Onsager's bound for 40 line charges in a round harmonic trap

40 classical line charges (or point vortices) move in a plane: 25 of kind A (charge q = 3, stiffness s = 1) and 15 of kind B (charge q = 1, stiffness s = 6). A pair at distance r has the energy −qq′ ln r, and the trap gives each particle qsρ²/2, where ρ is its distance from the centre. Enclose the lowest energy E₀.

Bounds are rounded outwards (lower ones down, upper ones up). Percentage gaps come from the printed bounds.

Onsager's idea is to smear each charge over a disc of radius a. By Newton's theorem that can only lower the repulsions, and it adds the self-energy q²(1/8 − ½ ln a). The result is a charged fluid, whose energy is convex in its density, so it can't lie below the fluid's equilibrium.

The fluid. A layer that encloses the charge y balances at ρ² = y/s, and adds (y/2)(1 − ln(y/s)) per unit charge, whose integral is y²(3/8 − ¼ ln(y/s)). Stiffer kinds lie inside, with empty gaps between them.
kind | y | ρ | energy
B | 0 to 15 | 0 to 1.581 | 32.8336
A | 15 to 90 | 3.873 to 9.487 | −6006.6618
The total is −5973.8282.

Smearing also raises a particle's trap energy by (1/4)qsa². The two costs are least at a² = q/s, when the disc has the fluid's density, and then total q²(3/8 − ½ ln a). The table uses the unrounded a.
kind | a | cost each | cost in all
A | 1.7321 | 0.903122 | 22.5781
B | 0.4082 | 0.82294 | 12.3441
Subtracting 34.9222 gives E₀ ≥ −6008.76.

The best of 300 numerical descents gives −6008.76 ≤ E₀ ≤ −6007.09. Its particles lie at these ρ:
kind | fluid | crystal | 2a | median distance to the nearest particle of any kind
A | 3.87–9.49 | 10 at 5.32–5.37, 15 at 8.09–8.18 | 3.46 | 3.07
B | 0.00–1.58 | 4 at 0.50, 11 at 1.18–1.26 | 0.82 | 0.68

Overlapping discs account for 11.3% of the gap (uncertified, from unrounded values): 35 AA pairs within 3.46, the closest at 2.86 (9.9%) and 23 BB pairs within 0.82, the closest at 0.67 (1.4%). The rest is the smeared crystal's energy above the fluid's. Relative to Σq² = 240, the gap is 0.70%. Other shapes, each at its best size, do no better:
smearing | lower bound | gap
hollow rings | −6020.4 | 5.5%
Gaussian clouds | −6013.39 | 2.6%
discs of one radius, 1.206 | −6041.4 | 14%